Bounds on the magnetization curve of the mixed-spin (1, 1/2) Heisenberg antiferromagnet on the spinel lattice, J = (1, 1)

Spins 1 (A sites) and 1/2 (B sites) sit on the infinite spinel lattice (a pyrochlore lattice coupled to a diamond lattice's sites). Its 3D cell has six sites (A1 to A4, B1, B2), and A2(0,0,1) is A2 shifted by (0,0,1) cells. Each cell's 36 bonds form two symmetry classes:
class 1, J₁ = 1: A1–A2, A1–A2(0,0,1), A1–A3, A1–A3(−1,0,0), A1–A4, A1–A4(0,−1,0), A2–A3, A2–A3(−1,0,−1), A2–A4, A2–A4(0,−1,−1), A3–A4, A3–A4(1,−1,0) (between octahedral sites, making a connected net)
class 2, J₂ = 1: A1–B1(−1,0,0), A1–B1(0,−1,0), A1–B1(0,0,1), A1–B2, A1–B2(−1,1,0), A1–B2(−1,0,−1), A2–B1, A2–B1(−1,0,0), A2–B1(0,−1,0), A2–B2(0,0,−1), A2–B2(−1,0,−1), A2–B2(−1,1,−1), A3–B1, A3–B1(0,−1,0), A3–B1(0,0,1), A3–B2, A3–B2(0,1,0), A3–B2(0,0,−1), A4–B1, A4–B1(−1,0,0), A4–B1(0,0,1), A4–B2(0,1,0), A4–B2(−1,1,0), A4–B2(−1,1,−1) (between octahedral and tetrahedral sites, making a connected net)
H = Σ J Sᵢ·Sⱼ − h Σ Sᶻᵢ counts each bond once, with ħ = 1. Bound the ground-state energy per site e at every h ≥ 0, and the field h* at which all spins become polarized.

Decimal bounds and ranges are rounded outwards (lower ends down, upper ends up), the cone's coefficient of sin²θ up and its highest h down. Gaps and the trial energy's size come from the rounded bounds.

Let c₁, c₂ be the mean of ⟨S·S⟩ over each class, and m that of ⟨Sᶻ⟩, which by site letter is m = (2/3)m(A) + (1/3)m(B). Then e = 2c₁ + 4c₂ − hm. A piece with total spin T has Tᶻ ≤ T, so any rising line under its levels, plotted against T, is an operator inequality in Tᶻ. Averaged over the piece's symmetry copies, it holds for these means in any state. S₁, S₂, … are a piece's spins as listed, and a sum of spins shares its letter with its quantum number.

The bond A1–A2 has levels −2, −1, 1 at T = 0, 1, 2, so c₁ ≥ max[−2, 2m(A) − 2, 4m(A) − 3].
The bond B1(−1,0,0)–A1 has levels −1, 1/2 at T = 1/2, 3/2, so c₂ ≥ max[−1, (3/2)m(A) + (3/2)m(B) − 7/4].
(a) On the triangle {B1(−1,0,0), A1, A3(−1,0,0)}, T = S₁+S₂+S₃ gives S₁·S₂ + S₁·S₃ + S₂·S₃ = (1/2)T(T+1) − 19/8. Its lowest level for each T is −2, −1/2, 2 at T = 1/2, 3/2, 5/2, and Tᶻ averages to 2m(A) + m(B). So
  c₁ + 2c₂ ≥ max[−2, 3m(A) + (3/2)m(B) − 11/4, 5m(A) + (5/2)m(B) − 17/4].

Minimizing e under these, with c₁ ≤ 1, c₂ ≤ 1/2, |m(A)| ≤ 1 and |m(B)| ≤ 1/2, gives a broken line:
h | optimal c₁, c₂ | optimal m(A), m(B) | e ≥
0 to 9 | 0, −1 | 0, 1/2 | −4 − (1/6)h
9 to 15 | 1, −3/4 | 5/6, −1/6 | −1 − (1/2)h
above 15 | 1, 1/2 | 1, 1/2 | 4 − (5/6)h
As e is concave in h, and its slope is at least −5/6, only the corners need proof, each by a positive combination of the inequalities:
  h = 0: e = 2(c₁ + 2c₂) ≥ −4
  h = 9: e = (2c₁ + 4c₂ − 6m(A) − 3m(B)) ≥ −11/2
  h = 15: e = (2c₁ + 4c₂ − 10m(A) − 5m(B)) ≥ −17/2

Trial states give upper bounds. In the cone state the spins have azimuth 0° at A1, 60° at A2, 240° at A3, 165° at A4, 285° at B1, 315° at B2, advancing by 0°, 90° and 120° per cell along the axes, and one polar angle θ. So e ≤ −1.1841 sin²θ + 4 cos²θ − (5/6)h cos θ, which is least at cos θ ≈ 0.08037 h, up to 1.
State 1 has A1, B1 and B2 down and the rest up: c₁ = 0, c₂ = −1/4 and m = 1/6, so e ≤ −1 − (1/6)h.
State 2 has B1 and B2 down and the rest up: c₁ = 1, c₂ = −1/2 and m = 1/2, so e ≤ −(1/2)h.
State 3 has all spins up: c₁ = 1, c₂ = 1/2 and m = 5/6, so e ≤ 4 − (5/6)h.

The pieces are added one at a time below. Gaps are relative to 1.184, the size of the trial energy at h = 0. The last column is what the inequalities allow once e is at most the trial energy, before that is rounded.
h | e ≥ from bonds | with (a) | e ≤ | gap | m over its saturated value
0 | −8.000 | −4.000 | −1.184 (cone) | 238% | ≤ 0.58
2.5 | −8.417 | −4.417 | −1.416 (state 1) | 253% | ≤ 0.68
5 | −8.834 | −4.834 | −2.500 (state 2) | 197% | ≤ 0.72
7.5 | −9.250 | −5.250 | −3.750 (state 2) | 127% | ≤ 0.76
10 | −9.667 | −6.000 | −5.000 (state 2) | 84% | 0.12 to 0.84
12.5 | −10.167 | −7.250 | −6.416 (state 3) | 70% | 0.31 to 1.00

Above h = 15 the lower bound equals the polarized state's energy, so h* ≤ 15. The cone is lower than that state up to h = 12.441. Small tilts εu, with u = −1, −1, −1, −1, 4, 4 on A1, A2, A3, A4, B1, B2, do better. As Σ(uᵢ − uⱼ)² is 0 and 600 by class, they change a cell's energy by ε²/2 times hΣSᵢuᵢ² − ΣJSᵢSⱼ(uᵢ − uⱼ)² = 20h − 300, which is negative for h < 15. So h* = 15 exactly.